Local-energy lower bounds in the M = 0⁺ sector of charges −3, −2, +4 with masses 1, 1, 6 in a plane

Particles 1, 2 and 3 have charges −3, −2, +4 and masses 1, 1, 6, and move in a continuous plane, with 1/r potentials. With ħ = 1,
H = p₁²/2 + p₂²/2 + p₃²/12 − 12/r₁ − 8/r₂ + 6/r₁₂,
where r₁ and r₂ are measured from particle 3 and p₃ = −p₁ − p₂.
The M = 0⁺ sector has angular momentum 0 and even parity under reflection. Its continuum starts at E∞ = −246.85714285…, the 1s energy of the pair (1, 3), whose reduced mass is 6/7. Bound the bottom E₁ of its spectrum from below without knowing any higher level, with gaps relative to the binding energy B = E∞ − E₁.

Bounds and the final range are rounded outwards (lower ends down, upper ends up). Gaps come from the printed numbers.

Barta's inequality. Take φ = exp(−S), which needn't be normalizable. Writing ψ = φf gives ⟨H⟩ = ∫ |φ|² Σᵢ|∇ᵢf|²/(2mᵢ) + ⟨Hφ/φ⟩, so E₁ is at least the infimum of the local energy Hφ/φ = V + Σᵢ(ΔᵢS − |∇ᵢS|²)/(2mᵢ). The poles of the potential V cancel if S's slope in each distance is exactly that pair's reduced mass times its attraction, divided by ½ (in a plane), here (6/7) × 12/0.5, (6/7) × 8/0.5 and −0.5 × 6/0.5. That gives S₀ = (144/7)r₁ + (96/7)r₂ − 6r₁₂ and, with θᵢ the angle at particle i,
Hφ/φ = −2748/7 + (864/7) cos θ₁ + (576/7) cos θ₂ − (2304/49) cos θ₃.
This is least on a straight line, since a stationary triangle would need all three cosines' coefficients to share a strict sign. With particle 1, 2 or 3 in the middle it is −23556/49, −19524/49 or −6852/49, so E₁ ≥ −23556/49. Dropping the repulsion and p₃² gives −416, which is better. From above, 126 Hylleraas terms give E₁ ≤ −263.60, which sets the scale B ≈ 16.74.

Cubic corrections. Take S = S₀ + P/(ℓ² + r₁² + r₂²) with ℓ = 0.1, where the cubic P leaves those slopes unchanged wherever two particles meet. Hφ/φ is concave in P, so the best P solves a convex problem. Its terms were dropped one at a time, always the one least missed on a sample of triangles. The table admits them in the reverse order, and gives the best bound so far:
term added | E₁ ≥ | gap/B
r₂(r₁² − r₁₂²) | −23556/49 | 13
r₁₂² | −416 | 9.1
r₁³ | −357.6 | 5.6
r₂³ | −353.3 | 5.4
r₁(r₂² − r₁₂²) | −352.1 | 5.3
r₁₂³ | −349.4 | 5.1
[r₁r₂(r₁ + r₂ − r₁₂) + r₁₂(r₁² + r₂²)/2] | −334.2 | 4.2
r₁² | −332.8 | 4.1
r₂² | −329.1 | 3.9
r₁₂(r₁² − r₂²) | −328.8 | 3.9
With all the terms, ℓ = 0.02 gives −355.4, ℓ = 0.04 gives −340.4 and ℓ = 0.4 gives −368.

Certificates. Clearing denominators turns Hφ/φ − E into a polynomial of degree 11, and its Bernstein coefficients are checked to be nonnegative on boxes of size and shape that cover all triangles, however large. With P's coefficients rounded, which can cost a little,
P = 0.34r₁₂² − 4.2r₂(r₁² − r₁₂²) proves E₁ ≥ −416;
P = 0.35r₁₂² − 3.6r₁³ − 2.9r₂(r₁² − r₁₂²) proves E₁ ≥ −360;
P = 0.14r₁² + 0.38r₁₂² − 7.6r₁³ − 5.4r₂³ − 3.2r₁₂³ − 4r₁(r₂² − r₁₂²) − 5.9r₂(r₁² − r₁₂²) + 6.1[r₁r₂(r₁ + r₂ − r₁₂) + r₁₂(r₁² + r₂²)/2] proves E₁ ≥ −333.3. On a few triangles, the local energy of S₀ compares as follows with that for the last P, whose three parts use the unrounded slopes:
r₁, r₂, r₁₂ | Hφ/φ for S₀ | S's three slopes | V | terms linear in S | quadratic term | Hφ/φ
0.03, 0.06, 0.03 | −481 | 20.2, 11.1, −2.87 | −333.3 | 435.5 | −383.1 | −280.9
0.03, 0.06, 0.06 | −301 | 20.1, 11.6, −1.13 | −433 | 461 | −308 | −280
0.03, 0.15, 0.12 | −481 | 20.6, 7.79, 1.13 | −403 | 443 | −297 | −257
0.06, 0.03, 0.03 | −398 | 17.1, 13.4, −3.11 | −266.667 | 328.429 | −311.955 | −250.193
0.06, 0.09, 0.12 | −224 | 18.2, 10.8, 0.486 | −239 | 177 | −265 | −327
0.06, 0.3, 0.3 | −304 | 20.6, 7.17, 1.20 | −207 | 203 | −291 | −295
0.12, 0.15, 0.03 | −481 | 17.8, 10.8, −3.89 | 46.67 | 23.50 | −326.62 | −256.45
0.15, 0.06, 0.12 | −335 | 12.5, 14.3, −0.276 | −163 | 172 | −229 | −220

What holds the cubic bound down at ℓ = 0.1. The dual optimum (uncertified) is a distribution over the triangles where Hφ/φ is least. Each row merges nearby triangles and shows the heaviest:
weight | r₁, r₂, r₁₂
46% | 0.051, 0.096, 0.132
20% | 0.0299, 0.0299, ≈ 0 (flat)
12% | infinitely large, as ≈ 0 : 1.00 : 1.00 (flat)
11% | infinitely large, as 1.00 : 1.00 : ≈ 0 (flat)
6% | ≈ 0, 0.0868, 0.0868 (flat)
5% | 0.0575, ≈ 0, 0.0575 (flat)
< 1% | all others

Higher degrees. Take S = S₀ + P/(ℓ² + r₁² + r₂²)ⁿ, with P of degree 2n + 1 and ℓ from a coarse scan:
n | coefficients | ℓ | E₁ ≥ | gap/B | seconds
1 | 10 | 0.1 | −328.8 | 3.9 | 2
2 | 40 | 0.07 | −275.1 | 0.69 | 7
3 | 98 | 0.07 | −266.22 | 0.16 | 40
So −266.22 ≤ E₁ ≤ −263.60. The binding energy lies between 16.74 and 19.37.